7 to 400 bosons with a Gaussian well with a core in two dimensions

N identical bosons move in the two-dimensional continuum at zero total momentum, with H = Σpᵢ²/2m + Σv(rᵢⱼ) and
v(r) = 90 exp(−(r/0.5)²) − 30 exp(−r²).
Units are ħ = m = 1. Bound ε, the ground-state energy divided by the number of pairs N(N − 1)/2, for N = 7, 25, 50 and 400.

Bounds are rounded outwards (lower ones down, upper ones up), as are the terms that add up to them. Percentages come from the printed numbers.

H is the sum over pairs of h = ap² + v with a = 2/N, so ε is at least h's lowest level (Hall–Post). Averaging over triples or quadruples instead needs the ground state of three or four bosons with ħ²/m = 3a/2 or 2a, which Temple's inequality can enclose. A real state also has a structure factor S(q) = 1 + (N − 1)⟨exp(iq·r)⟩ ≥ 0, which the pair problem ignores. Any φ with a positive Fourier transform makes use of it: Σφ(rᵢⱼ) ≥ −Nφ(0)/2, so ε is at least the lowest level of h − φ, less φ(0)/(N − 1). For φ = Σc exp(−(r/b)²) the condition is Σcb² exp(−b²q²/4) > 0, which is checked for all q. Where S is negative, φ is fitted with up to two, four and six Gaussians, and a fit is shown only if it closes a further 1% of the gap. From above, a Gaussian in which each component of r has variance s gives ε ≤ a/2s + 90/(1 + 8s) − 30/(1 + 2s), and a Hartree state puts every particle in one round orbital of freer shape.

N = 7. At a ≈ 0.2857, ε ≥ −6.082. Three bosons could give at most −16.234/3, but no gain was certified. Four bosons could give at most −27.338/6, but no gain was certified. The lowest level of h has S(3.70) ≈ −0.751, which no real state can have. No useful φ was found. At s = 2.43, ε ≤ 0.059 − 0.716 = −0.657, and the Hartree state gives −0.690.

N = 25. At a = 0.08, ε ≥ −7.707. Three bosons could give at most −21.874/3, but no gain was certified. Four bosons could give at most −37.099/6, but no gain was certified. The lowest level of h has S(3.93) ≈ −7.22, which no real state can have. With φ = 135.4 exp(−(r/0.51)²) − 69.8 exp(−(r/0.71)²), ε ≥ −2.367 − 65.6/24 ≥ −5.101 (0.7 s). With φ = 7.7 exp(−(r/0.46)²) + 116 exp(−(r/0.66)²) − 99.8 exp(−(r/0.93)²) + 20.6 exp(−(r/1.3)²), ε ≥ −1.556 − 44.5/24 ≥ −3.411 (1.2 s). At s = 2.34, ε ≤ 0.018 − 0.717 = −0.699, and the Hartree state gives −0.747.

N = 50. At a = 0.04, ε ≥ −8.295. Three bosons could give at most −23.906/3, but no gain was certified. Four bosons could give at most −40.448/6, but no gain was certified. The lowest level of h has S(4.02) ≈ −16.6, which no real state can have. With φ = 134.4 exp(−(r/0.5)²) − 68.5 exp(−(r/0.7)²), ε ≥ −2.897 − 65.9/49 ≥ −4.242 (0.6 s). With φ = 117.6 exp(−(r/0.59)²) − 64.8 exp(−(r/0.85)²) − 5.3 exp(−(r/1.2)²) + 5.1 exp(−(r/1.7)²), ε ≥ −1.435 − 52.6/49 ≥ −2.509 (1.7 s). With six Gaussians, ε ≥ −1.052 − 59.5/49 ≥ −2.267 (2.4 s). At s = 2.32, ε ≤ 0.009 − 0.717 = −0.708, and the Hartree state gives −0.759.

N = 400. At a = 0.005, ε ≥ −9.268. The lowest level of h has S(4.15) ≈ −154, which no real state can have. With φ = 129.2 exp(−(r/0.48)²) − 63.6 exp(−(r/0.67)²), ε ≥ −4.306 − 65.6/399 ≥ −4.471 (1.8 s). With φ = 112.1 exp(−(r/0.57)²) − 46.7 exp(−(r/0.82)²) − 17.8 exp(−(r/1.1)²) + 6.7 exp(−(r/1.6)²), ε ≥ −1.533 − 54.3/399 ≥ −1.670 (4.3 s). With five Gaussians, ε ≥ −1.206 − 61.6/399 ≥ −1.361 (5.2 s). At s = 2.3, ε ≤ 0.002 − 0.717 = −0.715, and the Hartree state gives −0.770.

Summary. The Hall–Post gap runs up to the Hartree bound, so it includes that state's own error. It is relative to the Hartree state's binding energy, and the next column gives the share of it that this step closes; a dash means that it was not tried, or certified no gain.
N | Hall–Post gap | φ | energy per particle
7 | 781% | – | [−18.25, −2.070]
25 | 932% | 62% | [−40.94, −8.964]
50 | 993% | 80% | [−55.55, −18.59]
400 | 1104% | 93% | [−271.6, −153.6]